Three lower bounds compared for a quadratic-plus-quartic potential on the line

(a) A particle on the line has H = −d²/dx² + V with V = x⁴/10 + x²/4 (ħ²/2m = 1). E₀ is its lowest energy. Bound E₀ by a solvable potential, by a factorization and by Temple's inequality.
(b) As in (a), with V = x⁴/5 + x²/4.
(c) As in (a), with V = x⁴ + x²/4.

Bounds are rounded outwards (lower ones down, upper ones up), and energy variances are rounded up. Gaps, percentages and ratios of misses come from the rounded numbers as printed.

(a) The ground state has no node, so work among even states. By symmetry all formulas are written for x > 0.

The harmonic potential V₀ = 4x²/9 has levels eₙ = (2/3)(4n + 1). Since
  V − V₀ + 7/72 = x⁴/10 − 7x²/36 + 7/72 = (7/72)(x² − 1)² + x⁴/360 ≥ 0
min–max gives E₀ ≥ 2/3 − 7/72 = 41/72.

For real W(x), integrating ‖ψ′ + Wψ‖² by parts gives H = A†A + U, with A = d/dx + W and U = V + W′ − W² (W(0) = 0 leaves no boundary term). As A†A ≥ 0, E₀ ≥ inf U, and a number lies under U if the difference can be written with no negative term. With W = bx² + ax, U = (1/10 − b²)x⁴ − 2abx³ + (1/4 − a²)x² + 2bx + a, and inf U is largest near a = 0.630 and b = 0.0810. For W = 3x²/32 + 5x/8,
  W′ = 3x/16 + 5/8 and W² = 9x⁴/1024 + 15x³/128 + 25x²/64
  U = 467x⁴/5120 − 15x³/128 − 9x²/64 + 3x/16 + 5/8
  U − 5/8 = 467x⁴/5120 − 15x³/128 − 9x²/64 + 3x/16 = x(x − 4/3)²(467x/5120 + 1481/16320) + (3/85)x(x − 31/36)² ≥ 0
so E₀ ≥ 5/8 = 0.625.

Let E₁ be the next level in this sector. The harmonic potential V₀ = x² has levels eₙ = 4n + 1. Since
  V − V₀ + 45/32 = x⁴/10 − 3x²/4 + 45/32 = (1/10)(x² − 15/4)² ≥ 0
min–max gives E₁ ≥ 5 − 45/32 = 115/32 > 7/2. If E₁ ≥ ρ, then (H − E₀)(H − ρ) ≥ 0, so a state of mean energy η < ρ and variance σ² gives Temple's bounds η − σ²/(ρ − η) ≤ E₀ ≤ η.

For ψ = φ = e^(−5x²/12), (H − 5/6)ψ = (x⁴/10 − 4x²/9)φ. Averaging over the normalized φ², ⟨xⁿ⁺²⟩/⟨xⁿ⟩ = 3(n + 1)/5, so ⟨x²⟩ = 3/5, ⟨x⁴⟩ = 27/25, ⟨x⁶⟩ = 81/25 and ⟨x⁸⟩ = 1701/125. Then
  (ψ, (H − 5/6)ψ) = ⟨x⁴/10 − 4x²/9⟩ = 27/250 − 4/15 = −119/750
  ‖(H − 5/6)ψ‖² = ⟨x⁸/100 − 4x⁶/45 + 16x⁴/81⟩ = 1701/12500 − 36/125 + 16/75 = 2303/37500
so η = 5/6 − 119/750 = 253/375 and σ² = 2303/37500 − (119/750)² < 0.0363. Thus E₀ ≥ 253/375 − 0.0363/(7/2 − 253/375) > 0.6618.

So 0.6618 ≤ E₀ ≤ 0.6747, a gap of 1.9% of the zero-point energy. Numerically (uncertified) E₀ ≈ 0.66877. On the same scale the lower bounds 0.5694, 0.6250 and 0.6618 miss it by 15%, 6.5% and 1.0%, and the upper by 0.89%. Here Temple's inequality comes 0.04377/0.00697 ≈ 6.3 times closer than the factorization.

(b) The harmonic potential V₀ = 4x²/9 has levels eₙ = (2/3)(4n + 1). Since
  V − V₀ + 1/20 = x⁴/5 − 7x²/36 + 1/20 = (1/5)(x² − 1/2)² + x²/180 ≥ 0
min–max gives E₀ ≥ 2/3 − 1/20 = 37/60.

With W = bx² + ax, U = (1/5 − b²)x⁴ − 2abx³ + (1/4 − a²)x² + 2bx + a, and inf U is largest near a = 0.710 and b = 0.128. For W = 3x²/20 + 7x/10,
  W′ = 3x/10 + 7/10 and W² = 9x⁴/400 + 21x³/100 + 49x²/100
  U = 71x⁴/400 − 21x³/100 − 6x²/25 + 3x/10 + 7/10
  U − 7/10 = 71x⁴/400 − 21x³/100 − 6x²/25 + 3x/10 = x(x − 4/3)²(71x/400 + 149/2220) + (363/1850)x(x − 95/99)² ≥ 0
so E₀ ≥ 7/10 = 0.7.

The harmonic potential V₀ = x² has levels eₙ = 4n + 1. Since
  V − V₀ + 3/4 = x⁴/5 − 3x²/4 + 3/4 = (3/16)(x² − 2)² + x⁴/80 ≥ 0
min–max gives E₁ ≥ 5 − 3/4 = 17/4.

For ψ = φ = e^(−x²/2), (H − 1)ψ = (x⁴/5 − 3x²/4)φ. Averaging over the normalized φ², ⟨xⁿ⁺²⟩/⟨xⁿ⟩ = (n + 1)/2, so ⟨x²⟩ = 1/2, ⟨x⁴⟩ = 3/4, ⟨x⁶⟩ = 15/8 and ⟨x⁸⟩ = 105/16. Then
  (ψ, (H − 1)ψ) = ⟨x⁴/5 − 3x²/4⟩ = 3/20 − 3/8 = −9/40
  ‖(H − 1)ψ‖² = ⟨x⁸/25 − 3x⁶/10 + 9x⁴/16⟩ = 21/80 − 9/16 + 27/64 = 39/320
so η = 1 − 9/40 = 31/40 and σ² = 39/320 − (9/40)² = 57/800. Thus E₀ ≥ 31/40 − (57/800)/(17/4 − 31/40) = 839/1112 > 0.7544.

So 0.7544 ≤ E₀ ≤ 0.7750, a gap of 2.7% of the zero-point energy. Numerically (uncertified) E₀ ≈ 0.76514. On the same scale the lower bounds 0.6166, 0.7000 and 0.7544 miss it by 19%, 8.5% and 1.4%, and the upper by 1.3%. Here Temple's inequality comes 0.06514/0.01074 ≈ 6.1 times closer than the factorization.

(c) The harmonic potential V₀ = x² has levels eₙ = 4n + 1. Since
  V − V₀ + 9/64 = x⁴ − 3x²/4 + 9/64 = (x² − 3/8)² ≥ 0
min–max gives E₀ ≥ 1 − 9/64 = 55/64.

With W = bx² + ax, U = (1 − b²)x⁴ − 2abx³ + (1/4 − a²)x² + 2bx + a, and inf U is largest near a = 1.04 and b = 0.327. For W = 7x²/20 + 21x/20,
  W′ = 7x/10 + 21/20 and W² = 49x⁴/400 + 147x³/200 + 441x²/400
  U = 351x⁴/400 − 147x³/200 − 341x²/400 + 7x/10 + 21/20
  U − 51/50 = x(x − 11/12)²(351x/400 + 699/800) + (77/6400)(x − 3/2)² + 73x/38400 + 3/1024 ≥ 0
so E₀ ≥ 51/50 = 1.02.

The harmonic potential V₀ = 4x² has levels eₙ = 2(4n + 1). Since
  V − V₀ + 225/64 = x⁴ − 15x²/4 + 225/64 = (x² − 15/8)² ≥ 0
min–max gives E₁ ≥ 10 − 225/64 = 415/64 > 19/3.

For ψ = φ = e^(−3x²/4), (H − 3/2)ψ = (x⁴ − 2x²)φ. Averaging over the normalized φ², ⟨xⁿ⁺²⟩/⟨xⁿ⟩ = (n + 1)/3, so ⟨x²⟩ = 1/3, ⟨x⁴⟩ = 1/3, ⟨x⁶⟩ = 5/9 and ⟨x⁸⟩ = 35/27. Then
  (ψ, (H − 3/2)ψ) = ⟨x⁴ − 2x²⟩ = 1/3 − 2/3 = −1/3
  ‖(H − 3/2)ψ‖² = ⟨x⁸ − 4x⁶ + 4x⁴⟩ = 35/27 − 20/9 + 4/3 = 11/27
so η = 3/2 − 1/3 = 7/6 and σ² = 11/27 − (1/3)² = 8/27. Thus E₀ ≥ 7/6 − (8/27)/(19/3 − 7/6) = 619/558 > 1.109.

So 1.109 ≤ E₀ ≤ 1.167, a gap of 5.0% of the zero-point energy. Numerically (uncertified) E₀ ≈ 1.1488. On the same scale the lower bounds 0.859, 1.020 and 1.109 miss it by 25%, 11% and 3.5%, and the upper by 1.6%. Here Temple's inequality comes 0.1288/0.0398 ≈ 3.2 times closer than the factorization.